Two coupled potential curves

A particle on the line with two internal states has H = −d²/dx² + [[V₁, C], [C, V₂]] (ħ²/2m = 1), with V₁ = x² + 4x, V₂ = x² − x + 2 and C = 3. Enclose its lowest energy E₀.

Bounds are rounded outwards (lower ones down, upper ones up). Gaps and percentages come from the rounded numbers as printed.

Each channel obeys −d²/dx² ≥ W′ − W² with a W of its own. So with Uᵢ = Vᵢ + Wᵢ′ − Wᵢ², H ≥ E if U₁ > E and (U₁ − E)(U₂ − E) ≥ C² everywhere.

The uncoupled oscillators' W₁ = x + 2 and W₂ = x − 1/2 give the constants −3 and 11/4, so E₀ ≥ −1/8 − √((23/8)² + 9) = −1/8 − √1105/8 > −4.281.

Take W₁ = W₂ = 2x/3 + 4/3, and E = −25/6. Then
  U₁ − E = 5x²/9 + 20x/9 + 55/18 = (5/9)(x + 2)² + 5/6
  U₂ − E = 5x²/9 − 25x/9 + 91/18
  (U₁ − E)(U₂ − E) − C² = 25x⁴/81 − 25x³/81 − 5x²/3 + 445x/162 + 2089/324 = (25/81)(x² − x/2 − 4)² + (235/324)(x + 49/47)² + 5489/7614
so E₀ ≥ −25/6 > −4.167.

Upper bound. Put exp(−a(x − bᵢ)²/2) in channel i, with overlap exp(−a(b₁ − b₂)²/4). For a = 1, b₁ = −9/5 and b₂ = −7/5, the channels' energies are 1/2 + 1/2 − 99/25 = −74/25 and 1/2 + 1/2 + 134/25 = 159/25, and their coupling is 3e^(−1/25). So E₀ ≤ 17/10 − √((233/50)² + 9e^(−2/25)) < −3.779.

So −4.167 ≤ E₀ ≤ −3.779, a gap of 41% of the height above the lower adiabatic curve's minimum (0.943). Numerically (uncertified) E₀ ≈ −3.7846. On the same scale the lower bounds −4.281 and −4.167 miss it by 53% and 41%, and the upper by 0.59%.